From DQ towards DQG, one inequality at a time: trans-hex-3-ene-1,5-diyne (C₆H₄), (6e, 6o)

The model geometry is planar C2h, with these bond lengths in Å: C1–C2, C5–C6 1.20; C2–C3, C4–C5 1.40; C3–C4 1.34; C1–H1, C6–H4 1.05; C3–H2, C4–H3 1.08. Angles: C2–C1–H1 180°, C1–C2–C3 180°, C4–C5–C6 180°, C5–C6–H4 180°, C2–C3–C4 123°, H2–C3–C4 121°. Dihedral: C2–C3–C4–C5 180°. H is the Coulomb Hamiltonian of 6 electrons in the 6 natural orbitals of a ¹Ag CASSCF/cc-pVDZ solution, with 17 inner orbitals (9 ag, 8 bu) kept full. This finite model is defined by its integrals in double precision, and its lower bounds say nothing about the continuum.

Orbitals (C2h labels; main atomic weights):
1 (au): π(C–C); C2/C5 2p 43%, C3/C4 2p 29%
2 (bg): π(C1–C2, C5–C6); C2/C5 2p 52%, C1/C6 2p 44%
3 (au): π(C3–C4); C3/C4 2p 65%, C1/C6 2p 29%
4 (bg): π*(C3–C4); C3/C4 2p 61%, C1/C6 2p 31%
5 (au): π*(C1–C2, C5–C6); C2/C5 2p 52%, C1/C6 2p 43%
6 (bg): π*(C–C); C2/C5 2p 40%, C3/C4 2p 34%

The determinant Φ with occupations |222000⟩ lies at −229.3984 hartree. E is H's lowest singlet eigenvalue, in millihartree (mEh) from there, and −E will be called the correlation energy. Starting from the DQ lower bound, how much does each short violated inequality of type G buy?

Energy bounds are rounded outwards (lower ones down, upper ones up). The gaps and percentages that follow come from the printed numbers.

⟨H⟩ is linear in the one- and two-electron density matrices (the moments), so its minimum under conditions that every state obeys is a lower bound, here certified in interval arithmetic. The minimizing moments are called the optimum. With annihilators a, occupations n = a†a and their total N, ⟨B†B⟩ ≥ 0 for any linear combination B of monomials aa (D), a†a† (Q) or a†a (G). The moments are spin-invariant, and obey the sum rules ⟨X(N − 6)⟩ = ⟨XS_z⟩ = 0 for X = 1 or a†a.

Full CI (92 ¹Ag functions) gives a state Ψ with the leading weights |222000⟩ 0.895, |220200⟩ 0.033, |121101⟩ 0.014, |211110⟩ 0.012, |112011⟩ 0.0082, |112110⟩ 0.0061 and occupations 1.952, 1.944, 1.888, 0.120, 0.054, 0.043. Ψ proves E ≤ −75.86 and is numerically exact, so a lower bound's gap to that is its own slack. DQ gives E ≥ −340.1, a gap of 348% of the correlation energy, and DQG gives E ≥ −80.08 (5.6%, in 0.08 s). Each step below finds a few monomials that expose a violation in the last optimum, imposes the condition on all their combinations (a small block of its matrix), and minimizes again. Progress is given as a share of the way from DQ to DQG. Moments are uncertified, and those of the DQ optimum include the occupations 1.000, 1.000, 1.000, 1.000, 1.000, 1.000.

Step 1. The optimum violates G on orbitals 3 [π(C3–C4)] and 4 [π*(C3–C4)]. Take B₁ = a†₄↓a₃↓ and B₂ = a†₃↑a₄↑.
rounded mean of | Ψ | DQ
B₁†B₁ = n₃↓(1−n₄↓) = n₃↓ − n₃↓n₄↓ | 0.925 | −0.152
B₂†B₂ = (1−n₃↑)n₄↑ = n₄↑ − n₃↑n₄↑ | 0.041 | −0.152
B₁†B₂ = a†₃↓a₄↓a†₃↑a₄↑ = a†₃↑a†₃↓a₄↓a₄↑ | −0.176 | −0.887
The last column's −0.152 for B₁ is already impossible, and the cross term makes it worse. For B = B₁ + B₂, ⟨B†B⟩ = −0.152 − 0.152 − 2×0.887 = −2.078, against 0.614 in Ψ. Then E ≥ −340.0, up by 0.1, and 0.04% of the way.

Step 2. The optimum violates G on orbitals 2 [π(C1–C2, C5–C6)], 3 [π(C3–C4)], 4 [π*(C3–C4)] and 5 [π*(C1–C2, C5–C6)]. Take B₁ = a†₄↓a₃↓ and B₂ = a†₂↑a₅↑.
rounded mean of | Ψ | after step 1
B₁†B₁ = n₃↓(1−n₄↓) = n₃↓ − n₃↓n₄↓ | 0.925 | 0.079
B₂†B₂ = (1−n₂↑)n₅↑ = n₅↑ − n₂↑n₅↑ | 0.013 | −0.071
B₁†B₂ = a†₃↓a₄↓a†₂↑a₅↑ = −a†₂↑a†₃↓a₅↑a₄↓ | −0.034 | −0.520
The last column's −0.071 for B₂ is already impossible, and the cross term makes it worse. For B = B₁ + B₂, ⟨B†B⟩ = 0.079 − 0.071 − 2×0.520 = −1.032, against 0.870 in Ψ. Then E ≥ −340.0, with no visible gain.

Step 3. The optimum violates G on orbitals 1 [π(C–C)], 2 [π(C1–C2, C5–C6)], 5 [π*(C1–C2, C5–C6)] and 6 [π*(C–C)]. Take B₁ = a†₁↑a₆↑ and B₂ = a†₂↓a₅↓.
rounded mean of | Ψ | after step 2
B₁†B₁ = (1−n₁↑)n₆↑ = n₆↑ − n₁↑n₆↑ | 0.007 | 0.163
B₂†B₂ = (1−n₂↓)n₅↓ = n₅↓ − n₂↓n₅↓ | 0.013 | 0.141
B₁†B₂ = a†₆↑a₁↑a†₂↓a₅↓ = −a†₂↓a†₆↑a₅↓a₁↑ | −0.003 | −0.674
In the last column the cross term's size exceeds the Cauchy–Schwarz limit √(0.163×0.141) = 0.152. For B = B₁ + B₂, ⟨B†B⟩ = 0.163 + 0.141 − 2×0.674 = −1.044, against 0.014 in Ψ. Then E ≥ −339.9, up by 0.1, and 0.1% of the way.

Step 4. The optimum violates G on orbitals 1 [π(C–C)] and 6 [π*(C–C)]. Take B₁ = a†₆↓a₁↓ and B₂ = a†₁↑a₆↑.
rounded mean of | Ψ | after step 3
B₁†B₁ = n₁↓(1−n₆↓) = n₁↓ − n₁↓n₆↓ | 0.962 | 0.125
B₂†B₂ = (1−n₁↑)n₆↑ = n₆↑ − n₁↑n₆↑ | 0.007 | 0.125
B₁†B₂ = a†₁↓a₆↓a†₁↑a₆↑ = a†₁↑a†₁↓a₆↓a₆↑ | −0.043 | −0.619
In the last column the cross term's size exceeds the Cauchy–Schwarz limit √(0.125×0.125) = 0.125. For B = B₁ + B₂, ⟨B†B⟩ = 0.125 + 0.125 − 2×0.619 = −0.988, against 0.883 in Ψ. Then E ≥ −339.8, up by 0.1, and 0.1% of the way.

Step 5. The optimum violates G on orbitals 1 [π(C–C)], 3 [π(C3–C4)] and 5 [π*(C1–C2, C5–C6)]. Take B₁ = a†₃↑a₅↑ and B₂ = a†₃↑a₁↑.
rounded mean of | Ψ | after step 4
B₁†B₁ = (1−n₃↑)n₅↑ = n₅↑ − n₃↑n₅↑ | 0.009 | 0.077
B₂†B₂ = n₁↑(1−n₃↑) = n₁↑ − n₁↑n₃↑ | 0.054 | −0.042
B₁†B₂ = (1 − n₃↑)a†₅↑a₁↑ | −0.001 | −0.479
The last column's −0.042 for B₂ is already impossible, and the cross term makes it worse. For B = B₁ + B₂, ⟨B†B⟩ = 0.077 − 0.042 − 2×0.479 = −0.923, against 0.061 in Ψ. Then E ≥ −334.4, up by 5.4, and 2.2% of the way.

Step 6. The optimum violates G on orbitals 5 [π*(C1–C2, C5–C6)] and 6 [π*(C–C)]. Take B₁ = a†₆↓a₅↓ and B₂ = a†₅↑a₆↑.
rounded mean of | Ψ | after step 5
B₁†B₁ = n₅↓(1−n₆↓) = n₅↓ − n₅↓n₆↓ | 0.026 | −0.134
B₂†B₂ = (1−n₅↑)n₆↑ = n₆↑ − n₅↑n₆↑ | 0.021 | −0.134
B₁†B₂ = a†₅↓a₆↓a†₅↑a₆↑ = a†₅↑a†₅↓a₆↓a₆↑ | 0.006 | −0.478
The last column's −0.134 for B₁ is already impossible, and the cross term makes it worse. For B = B₁ + B₂, ⟨B†B⟩ = −0.134 − 0.134 − 2×0.478 = −1.224, against 0.059 in Ψ. Then E ≥ −327.0, up by 7.4, and 5.0% of the way.

Step 7. The optimum violates G on orbitals 1 [π(C–C)] and 2 [π(C1–C2, C5–C6)]. Take B₁ = a†₂↓a₁↓ and B₂ = a†₁↑a₂↑.
rounded mean of | Ψ | after step 6
B₁†B₁ = n₁↓(1−n₂↓) = n₁↓ − n₁↓n₂↓ | 0.027 | 0.133
B₂†B₂ = (1−n₁↑)n₂↑ = n₂↑ − n₁↑n₂↑ | 0.023 | 0.133
B₁†B₂ = a†₁↓a₂↓a†₁↑a₂↑ = a†₁↑a†₁↓a₂↓a₂↑ | 0.008 | −0.425
In the last column the cross term's size exceeds the Cauchy–Schwarz limit √(0.133×0.133) = 0.133. For B = B₁ + B₂, ⟨B†B⟩ = 0.133 + 0.133 − 2×0.425 = −0.584, against 0.066 in Ψ. Then E ≥ −323.5, up by 3.5, and 6.4% of the way.

Step 8. The optimum violates G on orbitals 2 [π(C1–C2, C5–C6)], 3 [π(C3–C4)] and 6 [π*(C–C)]. Take B₁ = a†₃↑a₂↓ and B₂ = a†₃↑a₆↓.
rounded mean of | Ψ | after step 7
B₁†B₁ = n₂↓(1−n₃↑) = n₂↓ − n₂↓n₃↑ | 0.048 | 0.069
B₂†B₂ = (1−n₃↑)n₆↓ = n₆↓ − n₃↑n₆↓ | 0.006 | 0.027
B₁†B₂ = (1 − n₃↑)a†₂↓a₆↓ | 0.001 | −0.368
In the last column the cross term's size exceeds the Cauchy–Schwarz limit √(0.069×0.027) = 0.043. For B = B₁ + B₂, ⟨B†B⟩ = 0.069 + 0.027 − 2×0.368 = −0.640, against 0.056 in Ψ. Then E ≥ −317.8, up by 5.7, and 8.6% of the way.

Step 9. The optimum violates G on orbitals 3 [π(C3–C4)], 4 [π*(C3–C4)], 5 [π*(C1–C2, C5–C6)] and 6 [π*(C–C)]. Take B₁ = a†₄↓a₃↓, B₂ = a†₃↑a₄↑ and B₃ = a†₅↓a₆↓.
rounded mean of | Ψ | after step 8
B₁†B₁ = n₃↓(1−n₄↓) = n₃↓ − n₃↓n₄↓ | 0.925 | 0.236
B₂†B₂ = (1−n₃↑)n₄↑ = n₄↑ − n₃↑n₄↑ | 0.041 | 0.229
B₃†B₃ = (1−n₅↓)n₆↓ = n₆↓ − n₅↓n₆↓ | 0.021 | 0.207
B₁†B₂ = a†₃↓a₄↓a†₃↑a₄↑ = a†₃↑a†₃↓a₄↓a₄↑ | −0.176 | −0.232
B₁†B₃ = a†₃↓a₄↓a†₅↓a₆↓ = a†₃↓a†₅↓a₆↓a₄↓ | 0.000 | −0.306
B₂†B₃ = a†₄↑a₃↑a†₅↓a₆↓ = a†₄↑a†₅↓a₆↓a₃↑ | 0.000 | −0.299
For B = B₁ + B₂ + B₃, the last column gives ⟨B†B⟩ = 0.236 + 0.229 + 0.207 − 2×0.232 − 2×0.306 − 2×0.299 = −1.002, against 0.635 in Ψ. Then E ≥ −298.2, up by 19.6, and 16% of the way.

Step 10. The optimum violates G on orbitals 1 [π(C–C)], 3 [π(C3–C4)], 4 [π*(C3–C4)] and 6 [π*(C–C)]. Take B₁ = a†₁↑a₃↑, B₂ = a†₆↓a₄↓ and B₃ = a†₃↓a₁↓.
rounded mean of | Ψ | after step 9
B₁†B₁ = (1−n₁↑)n₃↑ = n₃↑ − n₁↑n₃↑ | 0.022 | 0.186
B₂†B₂ = n₄↓(1−n₆↓) = n₄↓ − n₄↓n₆↓ | 0.058 | 0.183
B₃†B₃ = n₁↓(1−n₃↓) = n₁↓ − n₁↓n₃↓ | 0.054 | 0.177
B₁†B₂ = a†₃↑a₁↑a†₆↓a₄↓ = a†₃↑a†₆↓a₄↓a₁↑ | −0.018 | −0.220
B₁†B₃ = a†₃↑a₁↑a†₃↓a₁↓ = a†₃↑a†₃↓a₁↓a₁↑ | 0.012 | −0.236
B₂†B₃ = a†₄↓a₆↓a†₃↓a₁↓ = a†₃↓a†₄↓a₆↓a₁↓ | −0.008 | −0.249
For B = B₁ + B₂ + B₃, the last column gives ⟨B†B⟩ = 0.186 + 0.183 + 0.177 − 2×0.220 − 2×0.236 − 2×0.249 = −0.864, against 0.106 in Ψ. Then E ≥ −287.7, up by 10.5, and 20% of the way.

Some later steps, taken in the same way:
step | type | the block's lowest eigenvalue | E ≥ | of the way | gap over −E
15 | G | −0.17 | −264.8 | 29% | 249%
20 | G | −0.15 | −233.9 | 41% | 208%
30 | G | −0.065 | −222.4 | 45% | 193%
40 | G | −0.024 | −215.7 | 48% | 184%

At step 10, withdrawing the block of step 1, 2, 3, 4, 5, 6, 7, 8, 9 or 10 would cost under 0.1, 0.2, 9.9, 0.2, 5.4, 6.2, under 0.1, 0.6, 22.4 or 10.5 mEh. After step 40, the whole matrix still has an eigenvalue of −1.5 in G.